Delsarte–Yudin and Cohn–Woo three-point bounds for 13 particles on the sphere S³ with the Coulomb repulsion 1/r

N = 13 classical particles lie on the unit sphere in ℝ⁴, and r is the chord between two. The energy E sums 1/r over all 78 pairs, and E₀ is its minimum.

Bounds are rounded outwards (lower ones down, upper ones up). The percentages that pairs and triples leave or close come from the printed bounds, and shares of the slack are rounded so that they add up.

With t = x·y = 1 − r²/2, a pair has f(t) = 1/(2 − 2t)^(1/2). The zonal polynomials of S³ are P₁ = t, P₂ = (4t² − 1)/3, P₃ = 2t³ − t, P₄ = (16t⁴ − 12t² + 1)/5, … By the addition theorem, each structure factor S_k = 1 + (2/13) Σ_pairs P_k(t) is a sum of squares. For h = Σ c_k P_k,
E = 84.5 c₀ − 6.5 h(1) + Σ_pairs (f − h) + 6.5 Σ_(k≥1) c_k S_k,
so E₀ ≥ 84.5 c₀ − 6.5 h(1) if h ≤ f and c₁, c₂, … ≥ 0.

Where should h touch f? The uniform moments are ⟨t^j⟩ = 0, 1/4, 0, 1/8, … If S₁ to S_m vanished, a particle's 12 partners would have Σ t^j = 13⟨t^j⟩ − 1 = −1, 9/4, −1, 5/8, … up to j = m. Rule m, the Gauss or Radau quadrature for these sums, puts w partners at each root t of a polynomial. As f's derivatives are nonnegative, its Hermite interpolant there is an h ≤ f. Each has c_k ≥ 0, and proves E₀ ≥ 6.5 Σ w f. The last column is the rule's own 1 + Σ w P_(m+1)(t), which no real configuration can make negative. All entries are calculated from the unrounded t and w.
m | polynomial | t (w) | f(t) | lower bound | S_(m+1)
1 | 12t + 1 | −1/12 (12) | 0.6794 | 52.99 | −2.9
2 | (t + 1)(44t − 5) | −1 (2.12), 0.114 (9.88) | 0.5000, 0.7511 | 55.119 | −2.2
3 | 32t² + 12t − 5 | −5/8 (4.57), 1/4 (7.43) | 0.5547, 0.8165 | 55.907 | 0.33
At m = 4 the rule needs w = −0.59 at t = −1. Rule 3 has S₅ = 3.0, S₆ = 1.2, S₇ = −0.43, S₈ = 1.1, S₉ = 1.2. Imposing S_k ≥ 0 up to k = 16 gives 55.9340.

For an explicit h of degree 3, round the nodes to −0.6, −0.6, 0.2, 0.2 (doubled where h is tangent). Calculated unrounded and shown to 5 decimals, f's divided differences are
order 0: 0.55902, 0.55902, 0.79057, 0.79057
order 1: 0.17469, 0.28944, 0.49411
order 2: 0.14343, 0.25583
order 3: 0.1405
h = 0.55902 + 0.17469(t + 0.6) + 0.14343(t + 0.6)² + 0.1405(t + 0.6)²(t − 0.2)
= 0.70535 + 0.36367t + 0.28393t² + 0.1405t³
= 0.77634 + 0.43392 P₁ + 0.21295 P₂ + 0.07025 P₃.
Here f − h = (t + 0.6)²(t − 0.2)² f⁽⁴⁾(ξ)/24 ≥ 0, h(1) = 1.4935 and E₀ ≥ 55.89.

Could real particles follow rule 3? Call its shells A, B. The polynomials ℓ_a = Σ ℓ_ak P_k that are 1 on shell a and 0 on the others are 0.2857 − 1.1429 P₁, 0.7143 + 1.1429 P₁. Sums of their products would be uniform averages, so a pair in shell c, at t, would carry 13 Σ ℓ_ak ℓ_bk P_k(t)/n_k − ℓ_a(1)δ_bc − ℓ_b(1)δ_ac triangles with the other sides a and b, where n_k = 1, 4 counts harmonics. The table uses the unrounded t and ℓ.
ab on c | Gram determinant | count
AA on A | −0.66 | 0.122
AB on A | 0.352 | 3.449
BB on A | 0.406 | 3.98
AA on B | 0.352 | 2.122
AB on B | 0.406 | 2.449
BB on B | 0.844 | 3.98
The count is positive, although a negative determinant forbids the triangle, for AA on A. About one particle, each of its B partners would see others at azimuthal cosines −0.733 (×2.449), 0.2 (×3.98), so (from the unrounded values) their structure factors on S² would start 0, 0, 0.17, 1, 3.22, 0.11, −0.25, first negative at k = 7.

For three distinct particles x, y, z let u = x·y, v = x·z, p = y·z − uv and q = (1 − u²)(1 − v²). The zonal polynomials of the azimuths about x become Q₀ = 1, Q₁ = p, Q₂ = (3p² − q)/2, Q₃ = (5p³ − 3pq)/2, Q₄ = (35p⁴ − 30p²q + 3q²)/8, Q₅ = (63p⁵ − 70p³q + 15pq²)/8, … Averaged over triples, M_k[i, j] = 11⟨u^i v^j Q_k⟩ + ⟨u^(i+j) (1 − u²)^k⟩ is positive semidefinite, by the same addition theorem, and the Gram determinant requires q ≥ p². A semidefinite program adds this up to total degree D, and interval arithmetic verifies its bound.
D | moments | nearest shells t (w) with w > 0.06, uncertified | lower bound | seconds
6 | 22 | −0.67 (3.5), −0.38 (1.4), 0.26 (7.1) | no gain | 0.3
8 | 40 | −0.67 (3.4), −0.38 (1.5), 0.26 (7.1) | 55.9345 | 0.4
10 | 66 | −0.71 (2.2), −0.54 (2.2), −0.16 (0.6), 0.26 (6.4), 0.34 (0.6) | 55.9448 | 0.4
12 | 101 | −0.72 (2), −0.56 (1.9), −0.37 (0.9), 0.12 (1.1), 0.28 (6.1) | 55.9551 | 1.0
14 | 146 | …, −0.65 (2.3), −0.43 (1.5), 0.01 (0.6), 0.24 (3.3), 0.3 (3.4) | 55.9564 | 10
16 | 203 | …, −0.48 (1.5), −0.25 (0.4), 0.09 (0.8), 0.27 (6.1), 0.35 (0.2) | 55.9576 | 45

The best of 1000 numerical descents has, numerically, the same distances around every particle. Its pairs lie at t = −0.663 (×26), 0.068 (×26), 0.344 (×26), where f = 0.5484, 0.7326, 0.8732 (at the unrounded t). Its verified energy gives 55.9576 ≤ E₀ ≤ 56.0102. Random positions average 66.21, so the correlation energy (the amount that the upper bound saves) is 10.20. Pairs alone leave 0.75% of the correlation energy. Triples close 0% of that at D = 6, 0.7% at D = 8, 14.2% at D = 10, 27.7% at D = 12, 29.4% at D = 14 and 31.0% at D = 16, leaving 0.52%.

At D = 12 the gain over pairs (uncertified) falls to 91% without M₀, 39% without M₁, 14% without M₂, 83% without M₃, 65% without M₄ and 87% without M₅. It stays above 95% without q ≥ p². These tests don't cover the other constraints. At D = 16, S₁ to S₇ are 0, 0, 0.010, 0.51, 2.7, 1.2, 0.093 in the relaxed optimum (where 0 means under 10⁻⁴) and 0, 0, 0, 0.65, 2.7, 0.70, 0.25 in the trial. On the trial, the certificate's slack comes from penalized triangles (36%), M₄ (22%), M₅ (13%), M₆ (9%), M₂ (9%), M₀ (8%) and smaller terms (3%). No pair's slack can exceed the gap, so interval bounds on it show that a ground state has every r ≥ 0.38.